A sum of squares for free fermions on a graph of eight sites and eight bonds

The c are fermion operators, and n = c†c. There are N particles. Enclose the lowest eigenvalue E₀ of
  (a) H = −n₁ + n₂ + n₄ − n₆ − (3c†₁c₂ + c†₂c₃ + 3c†₂c₄ + c†₃c₅ + 3c†₄c₆ + c†₄c₇ + 2c†₅c₈ + c†₇c₈ + h.c.); N = 5
  (b) H = −n₃ − n₅ − n₇ − n₈ − (c†₁c₂ + c†₂c₃ + c†₂c₄ + c†₃c₅ + c†₄c₆ + c†₄c₇ + c†₅c₈ + c†₇c₈ + h.c.); N = 4

Bounds are rounded outwards (lower ones down, upper ones up). Unless stated otherwise, percentages come from the rounded numbers as printed.

(a) The aim is to write the energy as a constant plus squares A†A, whose means cannot be negative. H is unchanged by complex conjugation and the site permutation (1 6)(2 4)(3 7)(5 8). Average the ground state over the group that these generate, and write ≃ between operators that then have equal means. Then H ≃ −2n₁ + 2n₂ − 12c†₁c₂ − 4c†₂c₃ − 6c†₂c₄ − 4c†₃c₅ − 4c†₅c₈. Take
  A₁ = 2c₃ − 4c₅ − 2c₇ + 5c₈
    A₁†A₁ = 4n₃ + 16n₅ + 4n₇ + 25n₈ − (8c†₃c₅ + 4c†₃c₇ − 10c†₃c₈ − 8c†₅c₇ + 20c†₅c₈ + 10c†₇c₈ + h.c.) ≃ 8n₃ + 41n₅ − 36c†₃c₅ − 8c†₃c₇ + 36c†₃c₈ − 40c†₅c₈
  A₂ = 4c₁ − 6c₂ + 2c₃ + 3c₄
    A₂†A₂ = 16n₁ + 36n₂ + 4n₃ + 9n₄ − (24c†₁c₂ − 8c†₁c₃ − 12c†₁c₄ + 12c†₂c₃ + 18c†₂c₄ − 6c†₃c₄ + h.c.) ≃ 16n₁ + 45n₂ + 4n₃ − 48c†₁c₂ + 16c†₁c₃ + 24c†₁c₄ − 24c†₂c₃ − 36c†₂c₄ + 12c†₂c₇
  A₃ = 3c†₂ + 8c†₄ + 10c†₆ + 2c†₇
    A₃†A₃ = 177 − 9n₂ − 64n₄ − 100n₆ − 4n₇ − (24c†₂c₄ + 30c†₂c₆ + 6c†₂c₇ + 80c†₄c₆ + 16c†₄c₇ + 20c†₆c₇ + h.c.) ≃ 177 − 100n₁ − 73n₂ − 4n₃ − 160c†₁c₂ − 40c†₁c₃ − 60c†₁c₄ − 32c†₂c₃ − 48c†₂c₄ − 12c†₂c₇
  A₄ = 4c†₃ + 5c†₅ + 3c†₈
    A₄†A₄ = 50 − 16n₃ − 25n₅ − 9n₈ − (20c†₃c₅ + 12c†₃c₈ + 15c†₅c₈ + h.c.) ≃ 50 − 16n₃ − 34n₅ − 40c†₃c₅ − 24c†₃c₈ − 30c†₅c₈
  (Σn − 5) ≃ −5 + 2n₁ + 2n₂ + 2n₃ + 2n₅, whose mean is 0
Let W = 2A₁†A₁ + 5A₂†A₂ + 2A₃†A₃ + 3A₄†A₄ + 10(Σn − 5), and compare it with the energy term by term:
operator | coefficient in W | in 48H
c†₁c₂ | 5·(−48) + 2·(−160) = −560 | −576
c†₂c₃ | 5·(−24) + 2·(−32) = −184 | −192
c†₂c₄ | 5·(−36) + 2·(−48) = −276 | −288
c†₃c₅ | 2·(−36) + 3·(−40) = −192 | −192
c†₅c₈ | 2·(−40) + 3·(−30) = −170 | −192
n₁ | 5·16 + 2·(−100) + 10·2 = −100 | −96
n₂ | 5·45 + 2·(−73) + 10·2 = 99 | 96
n₃ | 2·8 + 5·4 + 2·(−4) + 3·(−16) + 10·2 = 0 | 0
c†₃c₇ | 2·(−8) = −16 | 0
c†₃c₈ | 2·36 + 3·(−24) = 0 | 0
n₅ | 2·41 + 3·(−34) + 10·2 = 0 | 0
c†₁c₃ | 5·16 + 2·(−40) = 0 | 0
c†₁c₄ | 5·24 + 2·(−60) = 0 | 0
c†₂c₇ | 5·12 + 2·(−12) = 36 | 0
1 | 2·177 + 3·50 + 10·(−5) = 454 | 0
So 48H ≃ W − 454 + 4n₁ − 3n₂ − 16c†₁c₂ − 8c†₂c₃ − 12c†₂c₄ − 36c†₂c₇ + 16c†₃c₇ − 22c†₅c₈. As ⟨W⟩ ≥ 0 and products of n's have means in [0, 1] and the other terms in [−½, ½], E₀ ≥ (−454 − 3 − 8 − 4 − 6 − 18 − 8 − 11)/48 = −32/3 ≥ −10.6667.

For an upper bound, take the product (unnormalized; a ket lists its sites' occupations, and its own creation operators stand in the order of those sites):
  2|1100⟩ + 5|1010⟩ + 6|1001⟩ + 3|0110⟩ + 5|0101⟩ + 2|0011⟩ on sites 1, 2, 4 and 6, with ⟨c†₁c₂⟩ = ⟨c†₄c₆⟩ = 45/103, ⟨c†₂c₄⟩ = 20/103, ⟨n₁⟩ = ⟨n₆⟩ = 65/103, ⟨n₂⟩ = ⟨n₄⟩ = 38/103
  5|1110⟩ + 2|1101⟩ − 5|1011⟩ − 2|0111⟩ on sites 3, 5, 7 and 8, with ⟨c†₃c₅⟩ = ⟨c†₇c₈⟩ = 5/29, ⟨c†₅c₈⟩ = 25/58
The blocks are created one after another. Between two of them, hopping has mean 0, and densities are independent. This gives −12·(45/103) − 6·(20/103) − 4·(5/29) − 4·(25/58) = −26350/2987 from the hopping and −2·(65/103) + 2·(38/103) = −54/103 from the site terms. So ⟨H⟩ ≤ −9.3458.

Hence −10.6667 ≤ E₀ ≤ −9.3458, a gap of 15% of the energy that the trial state gains by hopping (8.822). Numerically (uncertified) E₀ ≈ −9.7685, so the lower bound has 68% of the slack. Of the unrounded lower bound's slack in the ground state, in shares rounded to add up, the squares in turn hold 3%, 5%, 1%, 4%, and the leftover terms 87%.

(b) Average as before. Then H ≃ −2n₃ − 2n₅ − 4c†₁c₂ − 4c†₂c₃ − 2c†₂c₄ − 4c†₃c₅ − 2c†₅c₈. Take
  A₁ = c₁ + 4c₂ − 10c₄ + 8c₆ + 5c₇ − 2c₈
    A₁†A₁ = n₁ + 16n₂ + 100n₄ + 64n₆ + 25n₇ + 4n₈ + (4c†₁c₂ − 10c†₁c₄ + 8c†₁c₆ + 5c†₁c₇ − 2c†₁c₈ − 40c†₂c₄ + 32c†₂c₆ + 20c†₂c₇ − 8c†₂c₈ − 80c†₄c₆ − 50c†₄c₇ + 20c†₄c₈ + 40c†₆c₇ − 16c†₆c₈ − 10c†₇c₈ + h.c.) ≃ 65n₁ + 116n₂ + 25n₃ + 4n₅ − 152c†₁c₂ + 80c†₁c₃ + 44c†₁c₄ − 32c†₁c₅ + 16c†₁c₆ + 10c†₁c₇ − 4c†₁c₈ − 100c†₂c₃ − 80c†₂c₄ + 40c†₂c₅ + 40c†₂c₇ − 16c†₂c₈ − 20c†₃c₅
  A₂ = 4c₁ − 4c₃ + 6c₅ + 2c₇ − 7c₈
    A₂†A₂ = 16n₁ + 16n₃ + 36n₅ + 4n₇ + 49n₈ − (16c†₁c₃ − 24c†₁c₅ − 8c†₁c₇ + 28c†₁c₈ + 24c†₃c₅ + 8c†₃c₇ − 28c†₃c₈ − 12c†₅c₇ + 42c†₅c₈ + 14c†₇c₈ + h.c.) ≃ 16n₁ + 20n₃ + 85n₅ − 32c†₁c₃ + 48c†₁c₅ + 16c†₁c₇ − 56c†₁c₈ − 76c†₃c₅ − 16c†₃c₇ + 80c†₃c₈ − 84c†₅c₈
  A₃ = 4c†₁ + 5c†₂ + 4c†₃ + 2c†₄ + c†₆ − 2c†₈
    A₃†A₃ = 66 − 16n₁ − 25n₂ − 16n₃ − 4n₄ − n₆ − 4n₈ − (20c†₁c₂ + 16c†₁c₃ + 8c†₁c₄ + 4c†₁c₆ − 8c†₁c₈ + 20c†₂c₃ + 10c†₂c₄ + 5c†₂c₆ − 10c†₂c₈ + 8c†₃c₄ + 4c†₃c₆ − 8c†₃c₈ + 2c†₄c₆ − 4c†₄c₈ − 2c†₆c₈ + h.c.) ≃ 66 − 17n₁ − 29n₂ − 16n₃ − 4n₅ − 44c†₁c₂ − 32c†₁c₃ − 26c†₁c₄ + 4c†₁c₅ − 8c†₁c₆ − 8c†₁c₇ + 16c†₁c₈ − 40c†₂c₃ − 20c†₂c₄ + 8c†₂c₅ − 16c†₂c₇ + 20c†₂c₈ + 16c†₃c₈
  A₄ = 3c†₄ + 4c†₅ + 9c†₇ + 10c†₈
    A₄†A₄ = 206 − 9n₄ − 16n₅ − 81n₇ − 100n₈ − (12c†₄c₅ + 27c†₄c₇ + 30c†₄c₈ + 36c†₅c₇ + 40c†₅c₈ + 90c†₇c₈ + h.c.) ≃ 206 − 9n₂ − 81n₃ − 116n₅ − 54c†₂c₃ − 60c†₂c₅ − 24c†₂c₈ − 180c†₃c₅ − 72c†₃c₈ − 80c†₅c₈
  (Σn − 4) ≃ −4 + 2n₁ + 2n₂ + 2n₃ + 2n₅, whose mean is 0
Let W = 2A₁†A₁ + A₂†A₂ + 4A₃†A₃ + 2A₄†A₄ − 42(Σn − 4):
operator | in W | in 120H
c†₁c₂ | 2·(−152) + 4·(−44) = −480 | −480
c†₂c₃ | 2·(−100) + 4·(−40) + 2·(−54) = −468 | −480
c†₂c₄ | 2·(−80) + 4·(−20) = −240 | −240
c†₃c₅ | 2·(−20) − 76 + 2·(−180) = −476 | −480
c†₅c₈ | −84 + 2·(−80) = −244 | −240
n₃ | 2·25 + 20 + 4·(−16) + 2·(−81) − 42·2 = −240 | −240
n₅ | 2·4 + 85 + 4·(−4) + 2·(−116) − 42·2 = −239 | −240
n₁ | 2·65 + 16 + 4·(−17) − 42·2 = −6 | 0
c†₁c₄ | 2·44 + 4·(−26) = −16 | 0
c†₁c₆ | 2·16 + 4·(−8) = 0 | 0
c†₁c₇ | 2·10 + 16 + 4·(−8) = 4 | 0
c†₁c₈ | 2·(−4) − 56 + 4·16 = 0 | 0
n₂ | 2·116 + 4·(−29) + 2·(−9) − 42·2 = 14 | 0
c†₂c₇ | 2·40 + 4·(−16) = 16 | 0
c†₂c₈ | 2·(−16) + 4·20 + 2·(−24) = 0 | 0
c†₂c₅ | 2·40 + 4·8 + 2·(−60) = −8 | 0
c†₁c₃ | 2·80 − 32 + 4·(−32) = 0 | 0
c†₁c₅ | 2·(−32) + 48 + 4·4 = 0 | 0
c†₃c₇ | −16 | 0
c†₃c₈ | 80 + 4·16 + 2·(−72) = 0 | 0
1 | 4·66 + 2·206 − 42·(−4) = 844 | 0
So 120H ≃ W − 844 + 6n₁ − 14n₂ − n₅ + 16c†₁c₄ − 4c†₁c₇ − 12c†₂c₃ + 8c†₂c₅ − 16c†₂c₇ − 4c†₃c₅ + 16c†₃c₇ + 4c†₅c₈. Thus E₀ ≥ (−844 − 14 − 1 − 8 − 2 − 6 − 4 − 8 − 2 − 8 − 2)/120 = −899/120 ≥ −7.4917.

For an upper bound, take the product:
  |1100⟩ + 3|1010⟩ + 3|1001⟩ + 3|0110⟩ + 4|0101⟩ + 3|0011⟩ on sites 1, 2, 3 and 5, with ⟨c†₁c₂⟩ = ⟨c†₃c₅⟩ = 21/53, ⟨c†₂c₃⟩ = 15/53, ⟨n₃⟩ = 27/53, ⟨n₅⟩ = 34/53
  |1100⟩ − 3|1010⟩ − 4|1001⟩ − 3|0110⟩ − 3|0101⟩ − 3|0011⟩ on sites 4, 6, 7 and 8, with ⟨c†₄c₆⟩ = ⟨c†₇c₈⟩ = 21/53, ⟨c†₄c₇⟩ = 15/53, ⟨n₇⟩ = 27/53, ⟨n₈⟩ = 34/53
This gives −8·(21/53) − 4·(15/53) = −228/53 from the hopping and −2·(27/53) − 2·(34/53) = −122/53 from the site terms. So ⟨H⟩ = −350/53 ≤ −6.6037.

Hence −7.4917 ≤ E₀ ≤ −6.6037, a gap of 21% of the energy that the trial state gains by hopping (4.302). Numerically E₀ ≈ −7.0626, so the upper bound has 52% of the slack. The squares hold 4%, 7%, 7%, 1%, and the leftover terms 81%.